# Turning a rounded numerical certificate into a proof: 5 electrons in 4 orbitals of the methyleneamidogen radical

The methyleneamidogen radical (CH₂N, SMILES C=[N]). It lies in the yz plane. Bond lengths in Å: C–N 1.21. We keep 5 electrons in 4 localized ROHF/6-31G* orbitals of the doublet, and freeze the other 10. Filled in the mean field: 1 = sp(N), 2 = πx(C–N). Half filled: 3 = py(N). Empty: 4 = πx*(C–N).

H = Σ h_pq E_pq + ½ Σ (pq|rs) (E_pq E_rs − δ_qr E_ps), where E_pq = a†_p↑ a_q↑ + a†_p↓ a_q↓. It is defined by these rounded integrals, in units of 10 millihartree, with h_pq = h_qp and (pq|rs) = (qp|rs) = (rs|pq). Any others are zero.
h11 = −289, h22 = −237, h33 = −253, h44 = −203, h24 = 46
(11|11) = 77, (11|22) = 48, (11|33) = 60, (11|44) = 49, (22|22) = 52, (22|33) = 48, (22|44) = 52, (33|33) = 62, (33|44) = 48, (44|44) = 55
(12|12) = 4, (13|13) = 8, (14|14) = 6, (23|23) = 2, (24|24) = 15, (34|34) = 2
(11|24) = −17, (22|24) = −4, (33|24) = −12, (44|24) = −2
(12|14) = −5, (23|34) = −2

Proved bounds are rounded outwards, and the gaps between them come from the printed numbers. Means, estimates and other approximate numbers below are rounded one at a time, so a list of them can miss its exact total in the last digit, and one that shows as zero may just be small.

Let E be the lowest energy of 5 electrons with total spin 1/2. A numerical solver can find a sum of squares that nearly equals H − L, but its output is inexact, so it proves nothing as it stands. The aim is to repair it while giving up as little of L as possible. We keep very few digits here, so that the cost of each step shows.

## A trial state

H is small enough to diagonalize numerically, so we use the ground state and its energy to choose a short trial state, allowing up to nine configurations and 30 determinants in all. For an upper bound, mix these configurations, where |22↑0⟩ means a†_1↑ a†_1↓ a†_2↑ a†_2↓ a†_3↑ acting on the vacuum, and so on:
φ1 = |22↑0⟩
φ2 = |20↑2⟩
φ3 = |2↑↑↓⟩ − 2|2↑↓↑⟩ + |2↓↑↑⟩
φ4 = |02↑2⟩
The determinant |22↑0⟩ has the energy −2·289 − 2·237 − 253 + 77 + 52 + 4·48 + 2·60 + 2·48 − 2·4 − 8 − 2 = −786. By the Slater–Condon rules, the lower triangle of ⟨φi|H + 786|φj⟩ is
φ1: 0
φ2: 15, 71
φ3: 6, −6, 138
φ4: 6, 4, 0, 126
Take ψ = 50 φ1 − 10 φ2 − 2 φ3 − 2 φ4. Then ⟨ψ|H + 786|ψ⟩ = −9324 and ⟨ψ|ψ⟩ = 2628, so E ≤ −786 − 9324/2628 ≤ −789.54.

## The solver's answer

Let e_pqrs = E_pq E_rs − δ_qr E_ps, n_p = E_pp and T_pq = E_pq + E_qp, with numbers in place of subscripts, as in e1123, let N count the electrons, and let S² be the square of their total spin. P_pp = a_p↓ a_p↑ and P_pq = a_q↓ a_p↑ + a_p↓ a_q↑ remove singlet pairs. R_pq = (√2 a_q↑ a_p↑, a_q↓ a_p↑ + a_q↑ a_p↓, √2 a_q↓ a_p↓) removes a triplet pair. Products of vectors are summed over their components. We give the solver a small penalty, refined over three runs, that favours using fewer operators. Here we let the solver use only the P and R and their adjoints. The solver says that H − L ≈ Σ G_XY X†Y + Z, with L = −790.32, where
Z = (N − 5)(−108.6 + 20.2 n1 + 14.2 n2 + 29.3 n3 + 14.2 n4 − 10 T24) + 5(S² − 0.75)
vanishes on the states in question. G should be positive semidefinite, which would make the first part a sum of squares. It has these blocks, shown by their lower triangles.

Block 1:
P11: 0.1
P22: 0.5, 1.9
P33: 0.1, 0.2, 0
P44: 2, 7.9, 1, 32.2
P24: 0.5, 2.1, 0.2, 7.8, 7

Block 2:
P23: 0.1
P34: −0.9, 6.9

Block 3:
R24: 3

Block 4:
P11†: 44
P22†: 3.5, 29.2
P33†: 7.9, 1.8, 11
P44†: 4, 7.1, 1, 2
P24†: −5.5, 3.9, −2.2, 0.2, 16.1

Block 5:
P12†: 12.6
P14†: −6, 14.1

Block 6:
P13†: 13

Block 7:
P23†: 6.9
P34†: −1.1, 0.2

Block 8:
R12†: 3.5
R14†: −1, 3

## What is wrong with it

First, the identity isn't exact. To find the error ε = H − L − Z − Σ G X†Y, put everything in normal order, using
P_pr†P_qs = e_pqrs + e_psrq, halved for each P with two equal indices
R_pr†R_qs = e_pqrs − e_psrq
The adjoints of P and R give the same two-electron terms, along with one-electron terms and constants from their commutators. An operator and its adjoint have the same mean in a real state, so we count them together. For example, here are a few coefficients in H, less those in Z and in each block that has them:
e1221: 4 + 5 − 12.6 + 3.5 = −0.1
e1441: 6 + 5 − 14.1 + 3 = −0.1
e2442: 15 + 5 − 7 + 3 − 16.1 = −0.1
e3344: 48 − 41 − 6.9 − 0.2 = −0.1
e3443: 2 + 5 − 6.9 − 0.2 = −0.1
Altogether,
ε = 0.07 − 0.15 E11 − 0.05 E22 + 0.15 E33 + 0.05 E44 − 0.1 e1221 − 0.1 e1441 − 0.1 e2442 − 0.05 e3333 − 0.1 e3344 − 0.1 e3443 − 0.05 e4444

Second, an optimal G has eigenvalues at zero, and rounding pushes some of them below it. The blocks' lowest eigenvalues, rounded down and checked exactly, are −0.096, −0.018, 3, 0.036, 7.303, 13, 0.024 and 2.219.

## The crudest repair

The mean of each E is at most 2 in size, and that of each e at most 4. Adding up the sizes of the coefficients gives ε ≥ 0.07 − 2·0.4 − 4·0.6 = −3.13. A block whose lowest eigenvalue is −η is at least −η Σ X†X, and each X†X is at most its largest eigenvalue:
block 1: Σ X†X ≤ 1 + 1 + 1 + 1 + 2 = 6
block 2: Σ X†X ≤ 2 + 2 = 4
So E ≥ −790.32 − 3.13 − 6·0.096 − 4·0.018 = −794.098.

## Using the number of pairs

That allows every term of ε to be as bad as the limits of 2 and 4 permit, all at once, although its mean in ψ is only about 0.02. A better way is to treat ε like a Hamiltonian. For a fixed number of particles it is a constant plus a sum over pairs, with its one-particle part shared among each particle's partners. So it is at least that constant, plus the number of singlet pairs times the lowest singlet eigenvalue of that two-particle matrix, and the same for triplets. Here the electrons form 4 singlet and 6 triplet pairs, and the 3 holes 1.5 and 1.5. With the eigenvalues rounded down,
by electrons, ε ≥ 0.07 − 4·0.15 = −0.53
by holes, ε ≥ 0.27 − 1.5·0.2 − 1.5·0.05 = −0.105

The same method applies to the sum of the terms −η Σ X†X, whose mean in ψ is about −0.21. By electrons, it is at least −4·0.192 = −0.768. By holes, it is at least −0.648 + 1.5·0.114 = −0.477. So E ≥ −790.32 − 0.105 − 0.477 = −790.902.

## Letting the pair blocks absorb the errors

An error only matters in the directions where G is nearly zero. Elsewhere G can absorb it for nothing. The blocks of P and R are themselves a two-particle matrix for electrons, and those of their adjoints are one for holes. So add ε, and the terms −η Σ X†X of all the other blocks, to one of these before taking its lowest eigenvalues.
With blocks 1, 2 and 3, by electrons, the sum is at least 0.07 − 4·0.15 = −0.53.
With blocks 4, 5, 6, 7 and 8, by holes, the sum is at least −0.378 − 1.5·0.014 + 1.5·0.114 = −0.228.
So E ≥ −790.32 − 0.228 = −790.548.
We try the remaining repairs only by holes.

## Raising only the cheap diagonal entries

Adding η to every diagonal entry of a block costs η times the mean of Σ X†X. It may be cheaper to raise only the entries that its negative directions need, and among those to prefer an X†X with a small mean in ψ.
In block 1 the means are about 1.00, 0.95, 0.00, 0.04 and 0.00. Adding 0.05 for P11, 0.08 for P22 and 0.26 for P33 makes it positive.
In block 2 the means are about 0.97 and 0.05. Adding 0.02 for P23 makes it positive.
With these in place of the terms in η, the sum by holes is at least −0.16 − 1.5·0.112 + 1.5·0.05 = −0.253. So E ≥ −790.32 − 0.253 = −790.573.

## Writing out the squares instead

Another way to make a block positive is to write it as explicit squares. Complete the square on its largest diagonal entry, round the coefficients, and repeat until only rounding errors are left. Squares are positive however they are rounded, and what is left of the block joins ε.
block 1: 32.2|P44 + 0.06 P11 + 0.25 P22 + 0.03 P33 + 0.24 P24|² + 5.15|P24 + 0.01 P11 + 0.03 P22 − 0.01 P33|²
block 2: 6.9|P34 − 0.13 P23|²
With no terms in η, the sum by holes is then at least 0.064275 − 1.5·0.137 − 1.5·0.009 = −0.154725. So E ≥ −790.32 − 0.154725 = −790.474725.

## What each repair costs

| repair | loss from L, in millihartree |
| --- | --- |
| adding up the sizes | 37.8 |
| counting pairs | 5.82 |
| absorbing the errors | 2.28 |
| raising only the cheap entries | 2.53 |
| writing out the squares | 1.55 |

## Result

So, rounding outwards, −790.48 ≤ E ≤ −789.54 is proved for this Hamiltonian. The window is 0.94 wide (about 9.4 millihartree). Diagonalizing in floating point gives E ≈ −789.59, which isn't part of the proof.

# The same method for 5 electrons in 4 orbitals of the methyleneamidogen radical with its C–H3 and C–H4 bonds stretched to 2.30 Å

The methyleneamidogen radical (CH₂N, SMILES C=[N]), with its C–H3 and C–H4 bonds stretched from 1.10 to 2.30 Å. Bond lengths in Å: C–N 1.21. We keep 5 electrons in 4 localized ROHF/6-31G* orbitals of the doublet, and freeze the other 10. Filled in the mean field: 1 = sp(N), 2 = π(C–N). Half filled: 3 = s(H3) − s(H4). Empty: 4 = π*(C–N). Only the repulsion integrals that round to at least 20 millihartree in size are kept, and the mean field of the others is included in h.

H = Σ h_pq E_pq + ½ Σ (pq|rs) (E_pq E_rs − δ_qr E_ps), where E_pq = a†_p↑ a_q↑ + a†_p↓ a_q↓. It is defined by these rounded integrals, in units of 10 millihartree, with h_pq = h_qp and (pq|rs) = (qp|rs) = (rs|pq). Any others are zero.
h11 = −250, h22 = −209, h33 = −121, h44 = −172, h24 = 34
(11|11) = 75, (11|22) = 48, (11|33) = 20, (11|44) = 48, (22|22) = 52, (22|33) = 22, (22|44) = 52, (33|33) = 35, (33|44) = 22, (44|44) = 54
(12|12) = 4, (14|14) = 6, (24|24) = 15
(11|24) = −17, (22|24) = −5
(12|14) = −5

Let E be the lowest energy of 5 electrons with total spin 1/2.

## A trial state

H is small enough to diagonalize numerically, so we use the ground state and its energy to choose a short trial state, allowing up to nine configurations and 30 determinants in all. For an upper bound, mix these configurations, where |22↑0⟩ means a†_1↑ a†_1↓ a†_2↑ a†_2↓ a†_3↑ acting on the vacuum, and so on:
φ1 = |22↑0⟩
φ2 = |20↑2⟩
φ3 = |02↑2⟩
φ4 = |2↑↑↓⟩ − |2↓↑↑⟩
The determinant |22↑0⟩ has the energy −2·250 − 2·209 − 121 + 75 + 52 + 4·48 + 2·20 + 2·22 − 2·4 = −644. By the Slater–Condon rules, the lower triangle of ⟨φi|H + 644|φj⟩ is
φ1: 0
φ2: 15, 72
φ3: 6, 4, 133
φ4: 0, −10, −10, 100
Take ψ = 50 φ1 − 10 φ2 − 2 φ3 − φ4. Then ⟨ψ|H + 644|ψ⟩ = −8448 and ⟨ψ|ψ⟩ = 2606, so E ≤ −644 − 8448/2606 ≤ −647.24.

## The solver's answer

Here we let the solver use only the P and R and their adjoints. The solver says that H − L ≈ Σ G_XY X†Y + Z, with L = −647.82, where
Z = (N − 5)(−59.2 + 11.2 n1 + 13.2 n2 + 6.1 n3 + 13.2 n4) + 5.3(S² − 0.75)
vanishes on the states in question. G should be positive semidefinite, which would make the first part a sum of squares. It has these blocks, shown by their lower triangles.

Block 1:
P11: 0.1
P22: 0.4, 1.8
P44: 1.9, 7.7, 33.5
P24: 0, −0.1, 0.3, 3.4

Block 2:
P23: 0
P34: −0.1, 5.3

Block 3:
R24: 4

Block 4:
P11†: 60.3
P22†: 3.6, 31.6
P44†: 4.1, 7.3, 1.9
P24†: −5, −4.9, −0.3, 20.8

Block 5:
P33†: 30.6

Block 6:
P12†: 17.7
P14†: −11, 18.7

Block 7:
P13†: 5.3

Block 8:
P23†: 5.3
P34†: 0.1, 0

Block 9:
R12†: 8.5
R14†: −6, 7.5

## What is wrong with it

First, the identity isn't exact.
For example, here are a few coefficients in H, less those in Z and in each block that has them:
e1111: 37.5 − 7.225 − 0.05 − 30.15 = 0.075
e1221: 4 + 5.3 − 17.7 + 8.5 = 0.1
e1441: 6 + 5.3 − 18.7 + 7.5 = 0.1
e2244: 52 − 23.75 − 3.4 − 4 − 20.8 = 0.05
e2442: 15 + 5.3 − 3.4 + 4 − 20.8 = 0.1
Altogether,
ε = −0.205 + 0.025 E11 − 0.075 E22 − 0.2 E24 − 0.175 E33 − 0.075 E44 + 0.075 e1111 + 0.05 e1122 + 0.05 e1133 + 0.05 e1144 + 0.1 e1221 + 0.1 e1441 + 0.075 e2222 + 0.05 e2233 + 0.05 e2244 + 0.1 e2442 + 0.075 e3333 + 0.05 e3344 + 0.075 e4444

Second, an optimal G has eigenvalues at zero, and rounding pushes some of them below it. The blocks' lowest eigenvalues, rounded down and checked exactly, are −0.033, −0.002, 4, −0.022, 30.6, 7.188, 5.3, −0.002 and 1.979.

## The crudest repair

Adding up the sizes of the coefficients gives ε ≥ −0.205 − 2·0.55 − 4·0.9 = −4.905. A block whose lowest eigenvalue is −η is at least −η Σ X†X, and each X†X is at most its largest eigenvalue:
block 1: Σ X†X ≤ 1 + 1 + 1 + 2 = 5
block 2: Σ X†X ≤ 2 + 2 = 4
block 4: Σ X†X ≤ 1 + 1 + 1 + 2 = 5
block 8: Σ X†X ≤ 2 + 2 = 4
So E ≥ −647.82 − 4.905 − 5·0.033 − 4·0.002 − 5·0.022 − 4·0.002 = −653.016.

## Using the number of pairs

That allows every term of ε to be as bad as the limits of 2 and 4 permit, all at once, although its mean in ψ is only about 0.01. A better way is to treat ε like a Hamiltonian. Here the electrons form 4 singlet and 6 triplet pairs, and the 3 holes 1.5 and 1.5. With the eigenvalues rounded down,
by electrons, ε ≥ −0.205 − 4·0.038 − 6·0.088 = −0.885
by holes, ε ≥ 0.395 − 1.5·0.225 − 1.5·0.325 = −0.43

The same method applies to the sum of the terms −η Σ X†X, whose mean in ψ is about −0.09. By electrons, it is at least −0.118 − 4·0.087 + 6·0.006 = −0.43. By holes, it is at least −0.173 − 1.5·0.042 + 1.5·0.018 = −0.209. So E ≥ −647.82 − 0.43 − 0.209 = −648.459.

## Letting the pair blocks absorb the errors

The blocks of P and R are themselves a two-particle matrix for electrons, and those of their adjoints are one for holes. So add ε, and the terms −η Σ X†X of all the other blocks, to one of these before taking its lowest eigenvalues.
With blocks 1, 2 and 3, by electrons, the sum is at least −0.323 − 4·0.009 − 6·0.071 = −0.785.
With blocks 4, 5, 6, 7, 8 and 9, by holes, the sum is at least 0.222 − 1.5·0.149 − 1.5·0.207 = −0.312.
So E ≥ −647.82 − 0.312 = −648.132.
We try the remaining repairs only by holes.

## Raising only the cheap diagonal entries

In block 1 the means are about 1.00, 0.96, 0.04 and 0.00. Adding 0.05 for P11 and 0.02 for P22 makes it positive.
In block 2 the means are about 0.96 and 0.04. Adding 0.01 for P23 makes it positive.
With these in place of the terms in η, the sum by holes is at least 0.305 − 1.5·0.176 − 1.5·0.214 = −0.28. So E ≥ −647.82 − 0.28 = −648.1.

## Writing out the squares instead

block 1: 33.5|P44 + 0.06 P11 + 0.23 P22 + 0.01 P24|² + 3.4|P24 − 0.01 P11 − 0.05 P22|²
block 2: 5.3|P34 − 0.02 P23|²
With no terms in η, the sum by holes is then at least 0.38247 − 1.5·0.18 − 1.5·0.245 = −0.25503. So E ≥ −647.82 − 0.25503 = −648.07503.

## What each repair costs

| repair | loss from L, in millihartree |
| --- | --- |
| adding up the sizes | 52.0 |
| counting pairs | 6.39 |
| absorbing the errors | 3.12 |
| raising only the cheap entries | 2.80 |
| writing out the squares | 2.55 |

## Result

So, rounding outwards, −648.08 ≤ E ≤ −647.24 is proved for this Hamiltonian. The window is 0.84 wide (about 8.4 millihartree). Diagonalizing in floating point gives E ≈ −647.24, which isn't part of the proof.

# The same method for one N–N σ bond and two lone pairs of methylhydrazine with its N3–H9 bond stretched to 1.55 Å

Methylhydrazine (CH₆N₂, SMILES CNN, with its heavy atoms numbered from the left), with its N3–H9 bond stretched from 1.02 to 1.55 Å. Bond lengths in Å: N2–N3 1.42. We keep 6 electrons in 4 atom-centred combinations of RHF/def2-SVP orbitals, and freeze the other 20. They are 1 = sp(N2→N3), 2 = sp(N3→N2), 3 = sp(N3), 4 = sp(N2). Only the Coulomb integrals (pp|qq) and the larger exchange integrals (pq|pq) are kept, and the mean field of the others is included in h.

H = Σ h_pq E_pq + ½ Σ (pq|rs) (E_pq E_rs − δ_qr E_ps), where E_pq = a†_p↑ a_q↑ + a†_p↓ a_q↓. It is defined by these rounded integrals, in units of 10 millihartree, with h_pq = h_qp and (pq|rs) = (qp|rs) = (rs|pq). Any others are zero.
h11 = −313, h22 = −315, h33 = −287, h44 = −280, h12 = −46, h13 = −8, h14 = −6, h23 = −8, h24 = −6, h34 = −3
(11|11) = 92, (11|22) = 54, (11|33) = 38, (11|44) = 65, (22|22) = 91, (22|33) = 65, (22|44) = 38, (33|33) = 76, (33|44) = 30, (44|44) = 72
(14|14) = 6, (23|23) = 6

Let E be the lowest energy of 6 electrons with total spin 0.

## A trial state

H is small enough to diagonalize numerically, so we use the ground state and its energy to choose a short trial state, allowing up to nine configurations and 30 determinants in all. For an upper bound, mix these configurations, where |↑↓22⟩ means a†_1↑ a†_2↓ a†_3↑ a†_3↓ a†_4↑ a†_4↓ acting on the vacuum, and so on:
φ1 = |↑↓22⟩ − |↓↑22⟩
φ2 = |0222⟩
φ3 = |2022⟩
φ4 = |2220⟩
φ5 = |2202⟩
The determinant |↑↓22⟩ has the energy −313 − 315 − 2·287 − 2·280 + 76 + 72 + 54 + 2·38 + 2·65 + 2·65 + 2·38 + 4·30 − 6 − 6 = −1040. By the Slater–Condon rules, the lower triangle of ⟨φi|H + 1040|φj⟩ is
φ1: 0
φ2: −92, 35
φ3: −92, 0, 40
φ4: 0, 6, 0, 85
φ5: 0, 0, 6, 0, 95
Take ψ = 50 φ1 + 42 φ2 + 40 φ3 − 2 φ4 − φ5. Then ⟨ψ|H + 1040|ψ⟩ = −629713 and ⟨ψ|ψ⟩ = 8369, so E ≤ −1040 − 629713/8369 ≤ −1115.24.

## The solver's answer

Here we let the solver use only the P and R and their adjoints. The solver says that H − L ≈ Σ G_XY X†Y + Z, with L = −1115.29, where
Z = (N − 6)(33.4 − 9.1 n1 − 12.6 n2 + 10.5 n3 + 13.5 n4 + 10.7 T12 − 8.2 T13 − 5.6 T14 − 7.6 T23 − 6.2 T24 − 3 T34) − 0.3 S²
vanishes on the states in question. G should be positive semidefinite, which would make the first part a sum of squares. It has these blocks, shown by their lower triangles.

Block 1:
P11: 34.5
P22: 34.8, 35
P33: 1.1, 1.1, 0
P44: 1.1, 1.1, 0, 0
P12: −28.3, −28.5, −0.9, −0.9, 23.1
P13: −0.2, −0.2, 0, 0, 0.2, 0
P14: −0.5, −0.5, 0, 0, 0.4, 0, 0
P23: −0.5, −0.5, 0, 0, 0.4, 0, 0, 0
P24: −0.1, −0.1, 0, 0, 0.1, 0, 0, 0, 0

Block 2:
P11†: 75.2
P22†: −34.8, 80.7
P33†: −1.1, 4.9, 54.4
P44†: 4.9, −1.1, 0, 44.4
P12†: 17.6, 17.7, 0.9, 0.9, 14.5
P13†: 8.4, 0.2, 8.2, 0, 3.6, 18
P14†: 6.1, 0.5, 0, 5.6, 2.7, 1.5, 33
P23†: 0.5, 8.2, 7.6, 0, 3.7, −5.4, 0, 36.3
P24†: 0.1, 6.4, 0, 6.3, 2.7, 0, −5.4, 1.5, 18.3
P34†: 0, 0, 3, 3, 0, 2.8, 4.1, 3.1, 3.8, 2.7

Block 3:
R12†: 37.9
R13†: 3.8, 18.4
R14†: 3.1, 1.5, 27.4
R23†: −4.1, −5.4, 0, 30.6
R24†: −2.8, 0, −5.4, 1.5, 18.6
R34†: 0, −2.8, 4.1, −3.1, 3.8, 3

## What is wrong with it

First, the identity isn't exact.
For example, here are a few coefficients in H, less those in Z and in each block that has them:
e1122: 54 + 21.55 − 23.1 − 14.5 − 37.9 = 0.05
e1133: 38 − 1.55 − 18 − 18.4 = 0.05
e1441: 6 − 0.3 − 33 + 27.4 = 0.1
e2222: 45.5 + 12.375 − 17.5 − 40.35 = 0.025
e2233: 65 + 1.95 − 36.3 − 30.6 = 0.05
Altogether,
ε = −0.01 + 0.125 E11 − 0.8 E12 − 0.075 E22 + 0.2 E24 − 0.275 E33 − 0.275 E44 + 0.025 e1111 + 0.05 e1122 + 0.05 e1133 + 0.05 e1144 + 0.2 e1222 + 0.2 e1233 + 0.2 e1244 + 0.1 e1331 + 0.1 e1441 + 0.025 e2222 − 0.2 e2223 − 0.2 e2224 + 0.05 e2233 + 0.05 e2244 − 0.2 e2444 + 0.075 e3333 + 0.15 e3344 + 0.075 e4444

Second, an optimal G has eigenvalues at zero, and rounding pushes some of them below it. The blocks' lowest eigenvalues, rounded down and checked exactly, are −0.09, −0.029 and −0.023.

## The crudest repair

Adding up the sizes of the coefficients gives ε ≥ −0.01 − 2·1.75 − 4·2 = −11.51. A block whose lowest eigenvalue is −η is at least −η Σ X†X, and each X†X is at most its largest eigenvalue:
block 1: Σ X†X ≤ 1 + 1 + 1 + 1 + 2 + 2 + 2 + 2 + 2 = 14
block 2: Σ X†X ≤ 1 + 1 + 1 + 1 + 2 + 2 + 2 + 2 + 2 + 2 = 16
block 3: Σ X†X ≤ 6 + 6 + 6 + 6 + 6 + 6 = 36
So E ≥ −1115.29 − 11.51 − 14·0.09 − 16·0.029 − 36·0.023 = −1129.352.

## Using the number of pairs

That allows every term of ε to be as bad as the limits of 2 and 4 permit, all at once, although its mean in ψ is only about 0.19. A better way is to treat ε like a Hamiltonian. Here the electrons form 6 singlet and 9 triplet pairs, and the 2 holes 1 and 0. With the eigenvalues rounded down,
by electrons, ε ≥ −0.01 − 6·0.2 − 9·0.089 = −2.011
by holes, ε ≥ 0.59 − 0.682 = −0.092

The same method applies to the sum of the terms −η Σ X†X, whose mean in ψ is about −0.73. By electrons, it is at least −1.292 − 6·0.109 + 9·0.083 = −1.199. By holes, it is at least −1.26 + 0.392 = −0.868. So E ≥ −1115.29 − 0.092 − 0.868 = −1116.25.

## Letting the pair blocks absorb the errors

The blocks of P and R are themselves a two-particle matrix for electrons, and those of their adjoints are one for holes. So add ε, and the terms −η Σ X†X of all the other blocks, to one of these before taking its lowest eigenvalues.
With block 1, by electrons, the sum is at least −1.302 − 6·0.098 − 9·0.006 = −1.944.
With blocks 2 and 3, by holes, the sum is at least −0.67 − 0.016 = −0.686.
So E ≥ −1115.29 − 0.686 = −1115.976.
We try the remaining repairs only by holes.

## Raising only the cheap diagonal entries

In block 1 the means are about 0.19, 0.21, 1.00, 1.00, 1.20, 0.98, 0.98, 1.02 and 1.02. Adding 0.07 for P11, 0.09 for P22, 0.12 for P33, 0.12 for P44, 0.12 for P12, 0.06 for P13, 0.05 for P14, 0.05 for P23 and 0.03 for P24 makes it positive.
With these in place of the terms in η, the sum by holes is at least −0.43 − 0.125 = −0.555. So E ≥ −1115.29 − 0.555 = −1115.845.

## Writing out the squares instead

block 1: 35|P22 + 0.99 P11 + 0.03 P33 + 0.03 P44 − 0.81 P12 − 0.01 P13 − 0.01 P14 − 0.01 P23|² + 0.2|P11 + 0.31 P33 + 0.31 P44 − 1.19 P12 + 0.75 P13 − 0.78 P14 − 0.78 P23 − 0.51 P24|²
With no terms in η, the sum by holes is then at least −0.64514 − 0.074 = −0.71914. So E ≥ −1115.29 − 0.71914 = −1116.00914.

## What each repair costs

| repair | loss from L, in millihartree |
| --- | --- |
| adding up the sizes | 141 |
| counting pairs | 9.60 |
| absorbing the errors | 6.86 |
| raising only the cheap entries | 5.55 |
| writing out the squares | 7.19 |

## Result

So, rounding outwards, −1115.85 ≤ E ≤ −1115.24 is proved for this Hamiltonian. The window is 0.61 wide (about 6.1 millihartree). Diagonalizing in floating point gives E ≈ −1115.29, which isn't part of the proof.